Is the ground state in a magnetic field rotationally symmetric?

(a) A particle in the plane has H = −∇² − BL + B²r²/4 + v, with L its angular momentum, B = 6 and v = r⁴/4 + 2/r. Let E(m) be its lowest energy with L = m. Without a field the ground state has m = 0. Prove or refute that it still has.
(b) As in (a), with v = r⁴/2 + 2/r.
(c) As in (a), with v = 2r⁴ + 2/r.

Bounds are rounded outwards (lower ones down, upper ones up). Differences and percentages come from the rounded numbers as printed.

(a) For ψ = rᵐe^(imθ)f(r) with m ≥ 0, f is a radial function in 2m + 2 dimensions with V = v + B²r²/4 − mB, and E(−m) = E(m) + 2mB.

For m = 3, V = r⁴/4 + 9r² − 18 + 2/r. The state f = e^(−a²r²/2) has ⟨rⁿ⁺²⟩/⟨rⁿ⟩ = (n + 8)/(2a²) and ⟨r⟩ = 35√π/(32a), and kinetic energy 4a². So ⟨H⟩ = 4a² + 5/a⁴ + 36/a² − 18 + 5√π·a/8, which has a minimum near a = 1.74, and a = 5/3 gives E(3) ≤ 100/9 + 81/125 + 324/25 − 18 + 25√π/24 < 8.57.

For m = 0, V = r⁴/4 + 9r² + 2/r. For real W(r), integrating ‖ψ′ + Wψ‖² by parts gives H = A†A + U, with A = d/dr + W and U = V + div W − W², where div W = W′ + W/r (it is enough to treat ψ that vanish near r = 0). As A†A ≥ 0, E(0) ≥ inf U, and a number lies under U if the difference can be written with no negative term. With W = ar, U = r⁴/4 + (9 − a²)r² + 2a + 2/r, and inf U is largest near a = 2.36. For W = 2r,
  div W = 4 and W² = 4r²
  U = r⁴/4 + 5r² + 4 + 2/r
  r(U − 9) = r⁵/4 + 5r³ − 5r + 2 = (r − 3/5)²(r³/4 + 125r/27 + 50/9) + 3r⁴/10 + 757r³/2700 ≥ 0
so E(0) ≥ 9.

So the claim is false. Uncertified, the levels for m = 0 to 5 are 11.175, 9.147, 8.618, 8.467, 8.496 and 8.642. The proved E(0) − E(3) ≥ 9 − 8.57 = 0.43 is 16% of the numerical difference.

(b) For m = 2, V = r⁴/2 + 9r² − 12 + 2/r. The state f = e^(−a²r²/2) has ⟨rⁿ⁺²⟩/⟨rⁿ⟩ = (n + 6)/(2a²) and ⟨r⟩ = 15√π/(16a), and kinetic energy 3a². So ⟨H⟩ = 3a² + 6/a⁴ + 27/a² − 12 + 3√π·a/4, which has a minimum near a = 1.74, and a = 5/3 gives E(2) ≤ 25/3 + 486/625 + 243/25 − 12 + 5√π/4 < 9.05.

For m = 0, V = r⁴/2 + 9r² + 2/r. With W = ar, U = r⁴/2 + (9 − a²)r² + 2a + 2/r, and inf U is largest near a = 2.39. For W = 5r/2,
  div W = 5 and W² = 25r²/4
  U = r⁴/2 + 11r²/4 + 5 + 2/r
  r(U − 46/5) = r⁵/2 + 11r³/4 − 21r/5 + 2 = (r − 2/3)²(r³/2 + 2r²/3 + 41r/12 + 3127/735) + (32/6615)(r − 19/4)² ≥ 0
so E(0) ≥ 46/5 = 9.2.

So the claim is false. Uncertified, the levels for m = 0 to 4 are 11.273, 9.334, 8.951, 8.990 and 9.250. The proved E(0) − E(2) ≥ 9.2 − 9.05 = 0.15 is 6.5% of the numerical difference.

(c) For m = 1, V = 2r⁴ + 9r² − 6 + 2/r. The state f = e^(−a²r²/2) has ⟨rⁿ⁺²⟩/⟨rⁿ⟩ = (n + 4)/(2a²) and ⟨r⟩ = 3√π/(4a), and kinetic energy 2a². So ⟨H⟩ = 2a² + 12/a⁴ + 18/a² − 6 + √π·a, which has a minimum near a = 1.79, and a = 7/4 gives E(1) ≤ 49/8 + 3072/2401 + 288/49 − 6 + 7√π/4 < 10.39.

For m = 0, V = 2r⁴ + 9r² + 2/r. With W = br + a, U = 2r⁴ + (9 − b²)r² − 2abr + 2b − a² + (a + 2)/r, and inf U is largest near a = −1.34 and b = 4.29. For W = 33r/8 − 5/4,
  div W = 33/4 − 5/(4r) and W² = 1089r²/64 − 165r/16 + 25/16
  U = 2r⁴ − 513r²/64 + 165r/16 + 107/16 + 3/(4r)
  r(U − 729/64) = 2r⁵ − 513r³/64 + 165r²/16 − 301r/64 + 3/4 = (r − 1/2)²[(r − 3/4)²(2r + 39/8) + (1/8)(r − 21/16)² + 11/2048] + (171/512)(r − 1/6)² ≥ 0
so E(0) ≥ 729/64 > 11.39.

So the claim is false. Uncertified, the levels for m = 0 to 3 are 11.783, 10.293, 10.614 and 11.538. The proved E(0) − E(1) ≥ 11.39 − 10.39 = 1 is 67% of the numerical difference.